A lower bound worked in full for NF₂⁻, (4e, 4o)

The model geometry is C2v, with these bond lengths in Å: each N–F 1.47. Angle: F1–N–F2 100°. H is the Coulomb Hamiltonian of 4 electrons in the 4 natural orbitals of a ¹A₁ CASSCF/cc-pVDZ solution, with 11 inner orbitals (5 a₁, 1 a₂, 2 b₁, 3 b₂) kept full.

Orbitals (C2v labels; main atomic weights):
1 (b₂): σ(N–F); F 2p 73%, N 2p 25%
2 (a₁): σ(N–F); F 2p 60%, N 2p 37%
3 (a₁): σ*(N–F); N 2p 53%, F 2p 28%
4 (b₂): σ*(N–F); N 2p 66%, F 2p 23%

With E_pq = Σ_σ a†_pσ a_qσ, and leaving out the constant energy of the nuclei and inner orbitals, H = Σ h_pq E_pq + ½ Σ (pq|rs)(E_pq E_rs − δ_qr E_ps). The integrals below, rounded to whole millihartrees (mEh), define this finite model, whose lower bounds say nothing about the continuum. Those not related to them by permutation symmetry are zero.
h₁₁ = −1843, h₂₂ = −1756, h₃₃ = −1250, h₄₄ = −1143, h₁₄ = −18, h₂₃ = 15
(11|11) = 552, (22|22) = 520, (33|33) = 659, (44|44) = 637, (11|22) = 524, (11|33) = 555, (11|44) = 545, (22|33) = 561, (22|44) = 531, (33|44) = 604
(12|12) = 187, (13|13) = 110, (14|14) = 135, (23|23) = 143, (24|24) = 86, (34|34) = 123
(11|14) = 46, (11|23) = −53, (12|13) = −121, (12|24) = 105, (12|34) = −142, (13|24) = −94, (13|34) = 88, (14|22) = 30, (14|23) = −124, (14|33) = −5, (14|44) = −44, (22|23) = −16, (23|33) = 33, (23|44) = 26, (24|34) = −78

Enclose its lowest singlet energy E by a trial state and a certificate short enough to check.

Energy bounds are rounded outwards (lower ones down, upper ones up), and floors on eigenvalues and the certificate's constant are rounded down. Gaps come from the printed energies.

The determinant Φ with occupations |2200⟩ has E₀ = 2h₁₁ + 2h₂₂ + (11|11) + (22|22) + 4(11|22) − 2(12|12) = −4404. These orthogonal functions have its spin:
E₃₂²Φ/2, with coupling to Φ (23|23) = 143, lies −2h₂₂ + 2h₃₃ − (22|22) + (33|33) − 4(11|22) + 4(11|33) + 2(12|12) − 2(13|13) = 1429 above it
E₃₂E₄₁Φ, with squared norm 4 and coupling to Φ −2(13|24) + 4(14|23) = −308
E₄₁²Φ/2, with coupling to Φ (14|14) = 135
E₃₁²Φ/2, with coupling to Φ (13|13) = 110
E₄₂²Φ/2, with coupling to Φ (24|24) = 86
On Φ and these, H − E₀ has the lower triangle [0; 143, 1429; −308, −212, 7028; 135, 0, −212, 1715; 110, 187, 472, 123, 1529; 86, 123, 472, 187, 0, 1531]. The coefficients 1, −0.08, 0.05, −0.06, −0.07, −0.06 give E ≤ −4404 − 47.2199/1.0285 ≤ −4449.91. Full CI, which is numerically exact, gives E ≤ −4474.080, so the correlation energy E₀ − E is 70.080 mEh.

On 4 electrons, H is a sum over pairs of K = (h + h′)/3 + v, where h and h′ act on the pair's two electrons and v is their repulsion. A singlet has on average 3 singlet and 3 triplet pairs. Each costs at least K's lowest eigenvalue for its spin (the D condition). The normalized pair 11 has 2×(−1843)/3 + 552 = −676.7, and 12 has (−1843 − 1756)/3 + 524 ± 187. Here are K's blocks, as rounded lower triangles, each with a floor on its eigenvalues that was proved by exact elimination.
Singlet 11, 14, 22, 23, 33, 44: [−676.7; 56.6, −315.3; 187.0, 148.5, −650.7; −171.1, −236.0, −15.6, −298.0; 110.0, 124.5, 143.0, 53.7, −174.3; 135.0, −70.7, 86.0, −110.3, 123.0, −125.0] ≥ −896.9
Singlet 12, 13, 24, 34: [−488.7; −169.0, −366.0; 129.0, −266.0, −349.3; −218.0, 77.0, −47.0, −70.7] ≥ −650.8
Triplet 12, 13, 24, 34: [−862.7; 73.0, −586.0; 81.0, −18.0, −521.3; 30.0, 99.0, 109.0, −316.7] ≥ −899.7
Triplet 14, 23: [−585.3; −48.0, −584.0] ≥ −632.7
So E ≥ −3×896.9 − 3×899.7 = −5389.8, a gap of 1307% of the correlation energy.

Holes give the Q condition. The full shell has the Fock elements F₁₁ = −1843 + 552 + 2×524 − 187 + 2×555 − 110 + 2×545 − 135 = 1525, F₂₂ = −1756 + 520 + 2×524 − 187 + 2×561 − 143 + 2×531 − 86 = 1580, F₃₃ = −1250 + 659 + 2×555 − 110 + 2×561 − 143 + 2×604 − 123 = 2473, F₄₄ = −1143 + 637 + 2×545 − 135 + 2×531 − 86 + 2×604 − 123 = 2510, F₁₄ = −159 and F₂₃ = 177, and the energy tr(h + F) = 2096. Its 4 holes have −F for h and the same repulsion, and form 3 singlet and 3 triplet pairs.
Singlet 11, 14, 22, 23, 33, 44: [−464.7; 140.0, −665.0; 187.0, 148.5, −533.3; −171.1, −236.0, −106.1, −647.0; 110.0, 124.5, 143.0, −36.8, −989.7; 135.0, 12.7, 86.0, −110.3, 123.0, −1036.3] ≥ −1171.1
Singlet 12, 13, 24, 34: [−324.0; −233.0, −667.7; 188.0, −266.0, −746.3; −218.0, 136.0, −111.0, −934.0] ≥ −1017.5
Triplet 12, 13, 24, 34: [−698.0; 9.0, −887.7; 22.0, −18.0, −918.3; 30.0, 40.0, 45.0, −1180.0] ≥ −1194.7
Triplet 14, 23: [−935.0; −48.0, −933.0] ≥ −982.1
So E ≥ 2096 − 3×1171.1 − 3×1194.7 = −5001.4, a gap of 752%.

Subtracting squares first does better. Let γ_pq = ⟨E_pq⟩ and Γ_pq,rs = Σ_στ ⟨a†_pσ a†_qτ a_sτ a_rσ⟩ = Γ_qp,sr = Γ_rs,pq in a real state, so that ⟨H⟩ = Σ h_pq γ_pq + ½ Σ (pr|qs) Γ_pq,rs. ‖B‖² is ⟨B†B⟩ summed over any spin components, P†_pq = a†_p↑a†_q↓ + a†_q↑a†_p↓ (one term if p = q), and σ_pq = a†_p σ a_q with Pauli's matrices.
s₁ = ‖P†₁₂ − 0.49P†₁₃ + 0.42P†₂₄ − 0.17P†₃₄‖² = 2.8908 − 1.2401γ₁₁ − 1.1764γ₂₂ − 0.269γ₃₃ − 0.2053γ₄₄ − 1.0066γ₁₄ + 1.1228γ₂₃ + Γ₁₂,₁₂ + Γ₁₂,₂₁ + 0.2401Γ₁₃,₁₃ + 0.2401Γ₁₃,₃₁ + 0.1764Γ₂₄,₂₄ + 0.1764Γ₂₄,₄₂ + 0.0289Γ₃₄,₃₄ + 0.0289Γ₃₄,₄₃ − 0.98Γ₁₂,₁₃ + 0.84Γ₁₂,₂₄ − 0.98Γ₁₂,₃₁ − 0.34Γ₁₂,₃₄ + 0.84Γ₁₂,₄₂ − 0.34Γ₁₂,₄₃ − 0.4116Γ₁₃,₂₄ + 0.1666Γ₁₃,₃₄ − 0.4116Γ₁₃,₄₂ + 0.1666Γ₁₃,₄₃ − 0.1428Γ₂₄,₃₄ − 0.1428Γ₂₄,₄₃
s₂ = ‖P†₁₁ + 0.93P†₂₂ + 0.17P†₃₃ + 0.15P†₄₄‖² = 1.9163 − γ₁₁ − 0.8649γ₂₂ − 0.0289γ₃₃ − 0.0225γ₄₄ + 0.5Γ₁₁,₁₁ + 0.43245Γ₂₂,₂₂ + 0.01445Γ₃₃,₃₃ + 0.01125Γ₄₄,₄₄ + 0.93Γ₁₁,₂₂ + 0.17Γ₁₁,₃₃ + 0.15Γ₁₁,₄₄ + 0.1581Γ₂₂,₃₃ + 0.1395Γ₂₂,₄₄ + 0.0255Γ₃₃,₄₄
s₃ = ‖P†₁₁ + 0.82P†₁₄ − 0.8P†₂₃ + 0.09P†₄₄‖² = 3.6329 − 1.6724γ₁₁ − 0.64γ₂₂ − 0.64γ₃₃ − 0.6805γ₄₄ − 1.7876γ₁₄ + 0.5Γ₁₁,₁₁ + 0.6724Γ₁₄,₁₄ + 0.6724Γ₁₄,₄₁ + 0.64Γ₂₃,₂₃ + 0.64Γ₂₃,₃₂ + 0.00405Γ₄₄,₄₄ + 1.64Γ₁₁,₁₄ − 1.6Γ₁₁,₂₃ + 0.09Γ₁₁,₄₄ − 1.312Γ₁₄,₂₃ − 1.312Γ₁₄,₃₂ + 0.1476Γ₁₄,₄₄ − 0.144Γ₂₃,₄₄
s₄ = ‖P†₂₂ + 0.9P†₁₄ − 0.7P†₂₃ + 0.12P†₃₃‖² = 3.6144 − 0.81γ₁₁ − 1.49γ₂₂ − 0.5044γ₃₃ − 0.81γ₄₄ + 1.568γ₂₃ + 0.81Γ₁₄,₁₄ + 0.81Γ₁₄,₄₁ + 0.5Γ₂₂,₂₂ + 0.49Γ₂₃,₂₃ + 0.49Γ₂₃,₃₂ + 0.0072Γ₃₃,₃₃ + 1.8Γ₁₄,₂₂ − 1.26Γ₁₄,₂₃ − 1.26Γ₁₄,₃₂ + 0.216Γ₁₄,₃₃ − 1.4Γ₂₂,₂₃ + 0.12Γ₂₂,₃₃ − 0.168Γ₂₃,₃₃
s₅ = ‖E₂₃ − 0.83E₁₄ + 0.2E₃₂ − 0.19E₄₁‖² = 0.0361γ₁₁ + 0.04γ₂₂ + γ₃₃ + 0.6889γ₄₄ + 0.725Γ₁₄,₄₁ + 1.04Γ₂₃,₃₂ + 0.3154Γ₁₁,₄₄ − 0.712Γ₁₂,₄₃ − 1.736Γ₁₃,₄₂ + 0.4Γ₂₂,₃₃
s₆ = ‖σ₃₄ + 0.82σ₄₃ − 0.77σ₂₁ − 0.61σ₁₂‖² = 1.7787γ₁₁ + 1.1163γ₂₂ + 2.0172γ₃₃ + 3γ₄₄ − 1.93Γ₁₂,₁₂ − 0.965Γ₁₂,₂₁ − 3.3448Γ₃₄,₃₄ − 1.6724Γ₃₄,₄₃ − 2.8182Γ₁₁,₂₂ + 2.5404Γ₁₃,₂₄ + 5.0808Γ₁₃,₄₂ + 2.4828Γ₁₄,₂₃ + 4.9656Γ₁₄,₃₂ − 4.92Γ₃₃,₄₄
s₇ = ‖P†₁₃ + 0.72P†₁₂ − 0.58P†₂₄ − 0.1P†₃₄‖² = 3.7296 − 1.5184γ₁₁ − 0.8548γ₂₂ − 1.01γ₃₃ − 0.3464γ₄₄ + 1.0352γ₁₄ − 1.556γ₂₃ + 0.5184Γ₁₂,₁₂ + 0.5184Γ₁₂,₂₁ + Γ₁₃,₁₃ + Γ₁₃,₃₁ + 0.3364Γ₂₄,₂₄ + 0.3364Γ₂₄,₄₂ + 0.01Γ₃₄,₃₄ + 0.01Γ₃₄,₄₃ + 1.44Γ₁₂,₁₃ − 0.8352Γ₁₂,₂₄ + 1.44Γ₁₂,₃₁ − 0.144Γ₁₂,₃₄ − 0.8352Γ₁₂,₄₂ − 0.144Γ₁₂,₄₃ − 1.16Γ₁₃,₂₄ − 0.2Γ₁₃,₃₄ − 1.16Γ₁₃,₄₂ − 0.2Γ₁₃,₄₃ + 0.116Γ₂₄,₃₄ + 0.116Γ₂₄,₄₃
s₈ = ‖E₂₄ − 0.99E₁₃ − 0.76E₃₄ − 0.12E₃₁‖² = 0.0144γ₁₁ + 0.9801γ₃₃ + 1.5776γ₄₄ + 0.1824γ₁₄ + 0.9945Γ₁₃,₃₁ + Γ₂₄,₄₂ + 0.5776Γ₃₄,₄₃ + 0.2376Γ₁₁,₃₃ − 0.24Γ₁₂,₃₄ + 0.1824Γ₁₃,₃₄ − 1.98Γ₁₄,₃₂ + 1.5048Γ₁₄,₃₃ − 1.52Γ₂₄,₄₃
s₉ = ‖E₁₃ + 0.82E₂₄ − 0.22E₃₄ + 0.05E₃₁‖² = 0.0025γ₁₁ + γ₃₃ + 0.7208γ₄₄ − 0.022γ₁₄ + 1.0025Γ₁₃,₃₁ + 0.6724Γ₂₄,₄₂ + 0.0484Γ₃₄,₄₃ + 0.1Γ₁₁,₃₃ + 0.082Γ₁₂,₃₄ − 0.022Γ₁₃,₃₄ + 1.64Γ₁₄,₃₂ − 0.44Γ₁₄,₃₃ − 0.3608Γ₂₄,₄₃

In ⟨H⟩ − 291.5s₁ − 272.3s₂ − 141s₃ − 111s₄ − 95s₅ − 26.6s₆ − 44.9s₇ − 48s₈ − 35s₉, these coefficients change:
constant: −2.8908×291.5 − 1.9163×272.3 − 3.6329×141 − 3.6144×111 − 3.7296×44.9 ≥ −2445.38
γ₁₁: −1843 + 1.2401×291.5 + 272.3 + 1.6724×141 + 0.81×111 − 0.0361×95 − 1.7787×26.6 + 1.5184×44.9 − 0.0144×48 − 0.0025×35 ≈ −866.84
γ₂₂: −1756 + 1.1764×291.5 + 0.8649×272.3 + 0.64×141 + 1.49×111 − 0.04×95 − 1.1163×26.6 + 0.8548×44.9 ≈ −917.05
γ₃₃: −1250 + 0.269×291.5 + 0.0289×272.3 + 0.64×141 + 0.5044×111 − 95 − 2.0172×26.6 + 1.01×44.9 − 0.9801×48 − 35 ≈ −1202.84
γ₄₄: −1143 + 0.2053×291.5 + 0.0225×272.3 + 0.6805×141 + 0.81×111 − 0.6889×95 − 3×26.6 + 0.3464×44.9 − 1.5776×48 − 0.7208×35 ≈ −1121.81
γ₁₄: −36 + 1.0066×291.5 + 1.7876×141 − 1.0352×44.9 − 0.1824×48 + 0.022×35 ≈ 455.01
γ₂₃: 30 − 1.1228×291.5 − 1.568×111 + 1.556×44.9 ≈ −401.48
Γ₁₁,₁₁: 276 − 0.5×272.3 − 0.5×141 = 69.35
Γ₁₂,₁₂: 524 − 291.5 + 1.93×26.6 − 0.5184×44.9 ≈ 260.56
Γ₁₂,₂₁: 187 − 291.5 + 0.965×26.6 − 0.5184×44.9 ≈ −102.11
Γ₁₃,₁₃: 555 − 0.2401×291.5 − 44.9 ≈ 440.11
Γ₁₃,₃₁: 110 − 0.2401×291.5 − 44.9 − 0.9945×48 − 1.0025×35 ≈ −87.71
Γ₁₄,₁₄: 545 − 0.6724×141 − 0.81×111 ≈ 360.28
Γ₁₄,₄₁: 135 − 0.6724×141 − 0.81×111 − 0.725×95 ≈ −118.59
Γ₂₂,₂₂: 260 − 0.43245×272.3 − 0.5×111 ≈ 86.74
Γ₂₃,₂₃: 561 − 0.64×141 − 0.49×111 = 416.37
Γ₂₃,₃₂: 143 − 0.64×141 − 0.49×111 − 1.04×95 = −100.43
Γ₂₄,₂₄: 531 − 0.1764×291.5 − 0.3364×44.9 ≈ 464.48
Γ₂₄,₄₂: 86 − 0.1764×291.5 − 0.3364×44.9 − 48 − 0.6724×35 ≈ −52.06
Γ₃₃,₃₃: 329.5 − 0.01445×272.3 − 0.0072×111 ≈ 324.77
Γ₃₄,₃₄: 604 − 0.0289×291.5 + 3.3448×26.6 − 0.01×44.9 ≈ 684.1
Γ₃₄,₄₃: 123 − 0.0289×291.5 + 1.6724×26.6 − 0.01×44.9 − 0.5776×48 − 0.0484×35 ≈ 129.19
Γ₄₄,₄₄: 318.5 − 0.01125×272.3 − 0.00405×141 ≈ 314.87
Γ₁₁,₁₄: 92 − 1.64×141 = −139.24
Γ₁₁,₂₂: 187 − 0.93×272.3 + 2.8182×26.6 ≈ 8.73
Γ₁₁,₂₃: −242 + 1.6×141 = −16.4
Γ₁₁,₃₃: 110 − 0.17×272.3 − 0.2376×48 − 0.1×35 ≈ 48.8
Γ₁₁,₄₄: 135 − 0.15×272.3 − 0.09×141 − 0.3154×95 ≈ 51.5
Γ₁₂,₁₃: −106 + 0.98×291.5 − 1.44×44.9 ≈ 115.01
Γ₁₂,₂₄: 210 − 0.84×291.5 + 0.8352×44.9 ≈ 2.64
Γ₁₂,₃₁: −242 + 0.98×291.5 − 1.44×44.9 ≈ −20.99
Γ₁₂,₃₄: −188 + 0.34×291.5 + 0.144×44.9 + 0.24×48 − 0.082×35 ≈ −73.77
Γ₁₂,₄₂: 60 − 0.84×291.5 + 0.8352×44.9 ≈ −147.36
Γ₁₂,₄₃: −248 + 0.34×291.5 + 0.712×95 + 0.144×44.9 ≈ −74.78
Γ₁₃,₂₄: −284 + 0.4116×291.5 − 2.5404×26.6 + 1.16×44.9 ≈ −179.51
Γ₁₃,₃₄: 176 − 0.1666×291.5 + 0.2×44.9 − 0.1824×48 + 0.022×35 ≈ 128.43
Γ₁₃,₄₂: −248 + 0.4116×291.5 + 1.736×95 − 5.0808×26.6 + 1.16×44.9 ≈ −46.16
Γ₁₃,₄₃: −10 − 0.1666×291.5 + 0.2×44.9 ≈ −49.58
Γ₁₄,₂₂: 210 − 1.8×111 = 10.2
Γ₁₄,₂₃: −284 + 1.312×141 + 1.26×111 − 2.4828×26.6 ≈ −25.19
Γ₁₄,₃₂: −188 + 1.312×141 + 1.26×111 − 4.9656×26.6 + 1.98×48 − 1.64×35 ≈ 42.41
Γ₁₄,₃₃: 176 − 0.216×111 − 1.5048×48 + 0.44×35 ≈ 95.19
Γ₁₄,₄₄: −88 − 0.1476×141 ≈ −108.81
Γ₂₂,₂₃: −32 + 1.4×111 = 123.4
Γ₂₂,₃₃: 143 − 0.1581×272.3 − 0.12×111 − 0.4×95 ≈ 48.63
Γ₂₂,₄₄: 86 − 0.1395×272.3 ≈ 48.01
Γ₂₃,₃₃: 66 + 0.168×111 ≈ 84.65
Γ₂₃,₄₄: −156 + 0.144×141 ≈ −135.7
Γ₂₄,₃₄: 52 + 0.1428×291.5 − 0.116×44.9 ≈ 88.42
Γ₂₄,₄₃: −156 + 0.1428×291.5 − 0.116×44.9 + 1.52×48 + 0.3608×35 ≈ −33.99
Γ₃₃,₄₄: 123 − 0.0255×272.3 + 4.92×26.6 ≈ 246.93
Sharing each, unrounded, among its equal moments gives new integrals, and a new K.
Singlet 11, 14, 22, 23, 33, 44: [−439.19; 8.79, −421.20; 8.73, 7.21, −437.88; −11.60, 8.61, −7.37, −390.69; 48.80, 67.31, 48.63, −34.77, −152.36; 51.50, 30.31, 48.01, −95.95, 246.93, −118.14] ≥ −448.19
Singlet 12, 13, 24, 34: [−436.17; −19.90, −337.50; 3.48, −112.84, −267.20; −74.28, 115.26, −39.70, 38.41] ≥ −448.18
Triplet 12, 13, 24, 34: [−231.96; 1.09, −162.07; −0.83, −66.67, −163.09; 0.51, 13.17, −5.71, −219.98] ≥ −231.99
Triplet 14, 23: [−184.01; −33.80, −189.83] ≥ −220.85
So E ≥ −2445.38 − 3×448.19 − 3×231.99 = −4485.92, a gap of 17%, and with the short trial state −4485.92 ≤ E ≤ −4449.91.

What each square buys, with the weights optimized afresh each time:
square | E ≥ with those up to it | E ≥ with all but it
s₁ | −4927 | −5001
s₂ | −4706 | −4827
s₃ | −4610.8 | −4642.8
s₄ | −4532.6 | −4587.6
s₅ | −4516.1 | −4518.6
s₆ | −4513.6 | −4515.4
s₇ | −4494.7 | −4513.2
s₈ | −4489.1 | −4493.6
s₉ | −4485.8 | −4489.1

A semidefinite program over all squares of aa, a†a† and a†a (DQG) certifies −4474.808 (a gap of 1.0%, in 0.04 s). Adding T1 and T2′, the sums of two squares of cubic operators whose three-electron terms cancel, gives −4474.081 (within 0.002 mEh).